Stability against breakup of p p π⁻ μ⁻ μ⁻

Five point charges move in continuous three-dimensional space, with H = Σ pᵢ²/2mᵢ + Σᵢ<ⱼ qᵢqⱼ/rᵢⱼ and ħ = 1. Particles 1 to 5 are p, p, π⁻, μ⁻, μ⁻, with charges +1, +1, −1, −1, −1 and masses 8.88, 8.88, 1.321, 1, 1 in muon masses, so that energies are in muonic hartree. Only Coulomb forces act, and nothing decays. E is the bottom of the spectrum, at zero total momentum, with identical particles symmetric in space. Labels such as 13 name groups of particles. Is there a bound state, and by how much?

All bounds are rounded outwards (lower ones down, upper ones up). Percentages come from the printed numbers and, except the first trial function's, are rounded down.

By the HVZ theorem the continuum starts at the lowest breakup into two fragments. A trial energy proves binding only against lower bounds on those. A fragment with no attraction counts as 0, and a pair with attraction −g/r and ν = 1/mᵢ + 1/mⱼ has −g²/(2ν). Triples are bounded below by a verified local energy (Barta) or by their pairs, and quadruples by a splitting into triples or by H₂'s clamped-nuclei curve. Upper bounds come from Gaussians or from their own breakups. Rounded outwards:
13 (p π⁻), 23: g = 1, ν = 1/8.88 + 1/1.321, energy [−0.57497, −0.57496]
14 (p μ⁻), 15, 24, 25: g = 1, ν = 1/8.88 + 1, energy [−0.44940, −0.44939]
123 (p p π⁻): [−0.62927, −0.62737], at least 9.1% below its pair 13
124 (p p μ⁻), 125: [−0.49590, −0.49438], at least 10% below its pair 14
134 (p π⁻ μ⁻), 135, 234, 235: [−0.57663, −0.57496], not shown to be below its pair 13
145 (p μ⁻ μ⁻), 245: [−0.47442, −0.47186], at least 4.9% below its pair 14
1234 (p p π⁻ μ⁻), 1235: [−1.29306, −1.09552]
1245 (p p μ⁻ μ⁻): [−1.02453, −0.96546]
1345 (p π⁻ μ⁻ μ⁻), 2345: [−0.73873, −0.57496]

The breakups, up to symmetry, are:
fragments | their charges | energy
1234 + 5 | 0, −1 | [−1.29306, −1.09552]
145 + 23 | −1, 0 | [−1.04939, −1.04682]
134 + 25 | −1, 0 | [−1.02603, −1.02435]
1245 + 3 | 0, −1 | [−1.02453, −0.96546]
123 + 45 | +1, −2 | [−0.62927, −0.62737]
1345 + 2 | −2, +1 | [−0.73873, −0.57496]
124 + 35 | +1, −2 | [−0.49590, −0.49438]
345 + 12 | −3, +2 | 0
The lowest is 1234 + 5.

A first trial function is exp(−Σ aᵢⱼrᵢⱼ²), with a₁₃ = a₂₃ = 0.16, a₁₄ = a₁₅ = a₂₄ = a₂₅ = 0.043 and the rest zero. Its kinetic energy is (3/2)Σaν ≈ (3/2)(2 × 0.16 × 0.8696 + 4 × 0.043 × 1.113) ≈ 0.705. Each ⟨1/r⟩ is √(8/(πΩ)), where Ω is the pair's resistance in a network of conductances aᵢⱼ: Ω₁₂ = 8.130, Ω₁₃ = Ω₂₃ = 5.158, Ω₁₄ = Ω₁₅ = Ω₂₄ = Ω₂₅ = 13.66, Ω₃₄ = Ω₃₅ = 14.75, Ω₄₅ = 23.26. The potential energy is 0.5597 − 2 × 0.7026 − 4 × 0.4318 + 2 × 0.4155 + 0.3309 ≈ −1.411. The total, about −0.706, is 45% short of −1.29306.

Sums of such Gaussians, symmetrized and with every aᵢⱼ locally optimized as a random search adds terms, under a growing cap on their widths, give in ball arithmetic the upper bounds U. Margins are relative, and rounded down.
Gaussians | U | margin below −1.29306 | below −1.09552 (no proof) | seconds
1 | −0.908 | −29.8% | −17.2% | 0.04
4 | −1.068 | −17.5% | −2.52% | 0.1
12 | −1.128 | −12.8% | 2.96% | 0.9
35 | −1.14653 | −11.4% | 4.65% | 2.5
100 | −1.15095 | −11.0% | 5.05% | 7.2
300 | −1.15166 | −11.0% | 5.12% | 40

The best U is 0.056 below the fragments' own upper bound, but two upper bounds prove nothing. Binding stays unproved until 1234 + 5 can be shown to lie above −1.15166. A separate splitting of H into triples gives E ≥ −2.0048, so the binding energy is at most 0.910.

In the last trial state (⟨1/r⟩ is rounded so as to raise the energy, and ⟨r⟩ is uncertified):
pairs | qᵢqⱼ | ⟨1/r⟩ | ⟨r⟩ | ⟨r⟩ of the pair alone
12 | +1 | 0.57080 | 2.06 | –
13, 23 | −1 | 0.83874 | 1.86 | 1.30
14, 15, 24, 25 | −1 | 0.59318 | 2.69 | 1.67
34, 35 | +1 | 0.41633 | 3.23 | –
45 | +1 | 0.34344 | 3.88 | –